Testing second-order perturbation theory for a three-term power-law potential in five dimensions

(a) A particle in five dimensions has H = −∇² + V with V = r²/20 + r/10 − 8/r (ħ²/2m = 1). E₀ is its lowest energy with angular momentum ℓ = 2. Let C be the energy through second order in P = r²/20 + r/10. First order is too high and the second-order term is negative, which suggests E₀ ≥ C. Prove or refute this.
(b) As in (a), with V = r²/20 + 2r/5 − 8/r and P = r²/20 + 2r/5.
(c) As in (a), with V = r²/20 + 2r/3 − 8/r and P = r²/20 + 2r/3.

Bounds are rounded outwards (lower ones down, upper ones up), and in the proof C is rounded towards E₀. Gaps and percentages come from the rounded numbers as printed.

(a) Writing ψ = r²Yf(r), with Y a spherical harmonic, makes f a radial function in 9 dimensions, with ∇²f = f″ + 8f′/r and weight r⁸.

Without P the state is φ = e^(−r), at energy −1. Averaging over the normalized φ², ⟨rⁿ⁺¹⟩/⟨rⁿ⟩ = (n + 9)/2, so ⟨r⟩ = 9/2, ⟨r²⟩ = 45/2, ⟨r³⟩ = 495/4, ⟨r⁴⟩ = 1485/2 and ⟨r⁵⟩ = 19305/4. Then the first order is ⟨r²/20 + r/10⟩ = 9/8 + 9/20 = 63/40. The correction gφ solves −∇²g + 2g′ = −r²/20 − r/10 + 63/40, and matching powers gives g = −r³/120 − 7r²/80. The second order is
  ⟨g(P − 63/40)⟩ = ⟨−r⁵/2400 − r⁴/192 + 7r³/1600 + 441r²/3200⟩ = −1287/640 − 495/128 + 693/1280 + 3969/1280 = −1431/640
so C = −1 + 63/40 − 1431/640 = −1063/640 < −1.660.

For real W(r), integrating ‖f′ + Wf‖² by parts gives H = A†A + U, with A = d/dr + W and U = V + div W − W², where div W = W′ + 8W/r (it is enough to treat f that vanish near r = 0). As A†A ≥ 0, E₀ ≥ inf U, and a number lies under U if the difference can be written with no negative term. With W = a, U = r²/20 + r/10 − a² + (8a − 8)/r, and inf U is largest near a = 1.40. For W = 3/2,
  div W = 12/r and W² = 9/4
  U = r²/20 + r/10 − 9/4 + 4/r
  r(U + 1/5) = r³/20 + r²/10 − 41r/20 + 4 = (r − 3)²(r/20 + 3/8) + (1/40)(r − 5)² ≥ 0
so E₀ ≥ −1/5 = −0.2. That exceeds C, so the claim is true here.

Upper bound. The mean energy of any trial state is at least E₀. Take f = φ = r^(3/2) e^(−2r), so that f′/φ = 3/(2r) − 2. Averaging over the normalized φ², ⟨rⁿ⁺¹⟩/⟨rⁿ⟩ = (n + 12)/4, so ⟨1/r²⟩ = 8/55, ⟨1/r⟩ = 4/11, ⟨r⟩ = 3 and ⟨r²⟩ = 39/4. Then
  kinetic = ⟨4 − 6/r + 9/(4r²)⟩ = 4 − 24/11 + 18/55 = 118/55
  potential = ⟨r²/20 + r/10 − 8/r⟩ = 39/80 + 3/10 − 32/11 = −1867/880
and E₀ ≤ 118/55 − 1867/880 = 21/880 < 0.024.

So −0.200 ≤ E₀ ≤ 0.024, a gap of 11% of the kinetic energy (2.09). Numerically (uncertified) E₀ ≈ 0.0174. On the same scale the lower bound misses it by 10%, and the upper by 0.32%. C ≈ −1.6609 lies below the numerical E₀ by 80% of that scale.

(b) Without P the state is φ = e^(−r), at energy −1. Averaging over the normalized φ², ⟨rⁿ⁺¹⟩/⟨rⁿ⟩ = (n + 9)/2, so ⟨r⟩ = 9/2, ⟨r²⟩ = 45/2, ⟨r³⟩ = 495/4, ⟨r⁴⟩ = 1485/2 and ⟨r⁵⟩ = 19305/4. Then the first order is ⟨r²/20 + 2r/5⟩ = 9/8 + 9/5 = 117/40. The correction gφ solves −∇²g + 2g′ = −r²/20 − 2r/5 + 117/40, and matching powers gives g = −r³/120 − 13r²/80. The second order is
  ⟨g(P − 117/40)⟩ = ⟨−r⁵/2400 − 11r⁴/960 − 13r³/320 + 1521r²/3200⟩ = −1287/640 − 1089/128 − 1287/256 + 13689/1280 = −621/128
so C = −1 + 117/40 − 621/128 = −1873/640 < −2.926.

With W = a, U = r²/20 + 2r/5 − a² + (8a − 8)/r, and inf U is largest near a = 1.55. For W = 3/2,
  div W = 12/r and W² = 9/4
  U = r²/20 + 2r/5 − 9/4 + 4/r
  r(U − 5/8) = r³/20 + 2r²/5 − 23r/8 + 4 = (r − 5/2)²(r/20 + 16/25) + r²/100 + r/80 ≥ 0
so E₀ ≥ 5/8 = 0.625. That exceeds C, so the claim is true here.

Upper bound. Take f = φ = r e^(−2r), so that f′/φ = 1/r − 2. Averaging over the normalized φ², ⟨rⁿ⁺¹⟩/⟨rⁿ⟩ = (n + 11)/4, so ⟨1/r²⟩ = 8/45, ⟨1/r⟩ = 2/5, ⟨r⟩ = 11/4 and ⟨r²⟩ = 33/4. Then
  kinetic = ⟨4 − 4/r + 1/r²⟩ = 4 − 8/5 + 8/45 = 116/45
  potential = ⟨r²/20 + 2r/5 − 8/r⟩ = 33/80 + 11/10 − 16/5 = −27/16
and E₀ ≤ 116/45 − 27/16 = 641/720 < 0.891.

So 0.625 ≤ E₀ ≤ 0.891, a gap of 10% of the kinetic energy (2.55). Numerically (uncertified) E₀ ≈ 0.8834. On the same scale the lower bound misses it by 10%, and the upper by 0.30%. C ≈ −2.9266 lies below the numerical E₀ by 149% of that scale.

(c) Without P the state is φ = e^(−r), at energy −1. Averaging over the normalized φ², ⟨rⁿ⁺¹⟩/⟨rⁿ⟩ = (n + 9)/2, so ⟨r⟩ = 9/2, ⟨r²⟩ = 45/2, ⟨r³⟩ = 495/4, ⟨r⁴⟩ = 1485/2 and ⟨r⁵⟩ = 19305/4. Then the first order is ⟨r²/20 + 2r/3⟩ = 9/8 + 3 = 33/8. The correction gφ solves −∇²g + 2g′ = −r²/20 − 2r/3 + 33/8, and matching powers gives g = −r³/120 − 11r²/48. The second order is
  ⟨g(P − 33/8)⟩ = ⟨−r⁵/2400 − 49r⁴/2880 − 341r³/2880 + 121r²/128⟩ = −1287/640 − 1617/128 − 3751/256 + 5445/256 = −5137/640
so C = −1 + 33/8 − 5137/640 = −3137/640 < −4.9015.

With W = a, U = r²/20 + 2r/3 − a² + (8a − 8)/r, and inf U is largest near a = 1.66. For W = 3/2,
  div W = 12/r and W² = 9/4
  U = r²/20 + 2r/3 − 9/4 + 4/r
  r(U − 5/4) = r³/20 + 2r²/3 − 7r/2 + 4 = (r − 2)²(r/20 + 53/80) + (49/240)(r − 18/7)² ≥ 0
so E₀ ≥ 5/4 = 1.25. That exceeds C, so the claim is true here.

Upper bound. Take f = φ = r^(5/4) e^(−9r/4), so that f′/φ = 5/(4r) − 9/4. Averaging over the normalized φ², ⟨rⁿ⁺¹⟩/⟨rⁿ⟩ = (2n + 23)/9, so ⟨1/r²⟩ = 27/133, ⟨1/r⟩ = 3/7, ⟨r⟩ = 23/9 and ⟨r²⟩ = 575/81. Then
  kinetic = ⟨81/16 − 45/(8r) + 25/(16r²)⟩ = 81/16 − 135/56 + 675/2128 = 3159/1064
  potential = ⟨r²/20 + 2r/3 − 8/r⟩ = 115/324 + 46/27 − 24/7 = −3107/2268
and E₀ ≤ 3159/1064 − 3107/2268 < 1.5991.

So 1.2500 ≤ E₀ ≤ 1.5991, a gap of 12% of the kinetic energy (2.91). Numerically (uncertified) E₀ ≈ 1.59229. On the same scale the lower bound misses it by 12%, and the upper by 0.23%. C ≈ −4.90156 lies below the numerical E₀ by 223% of that scale.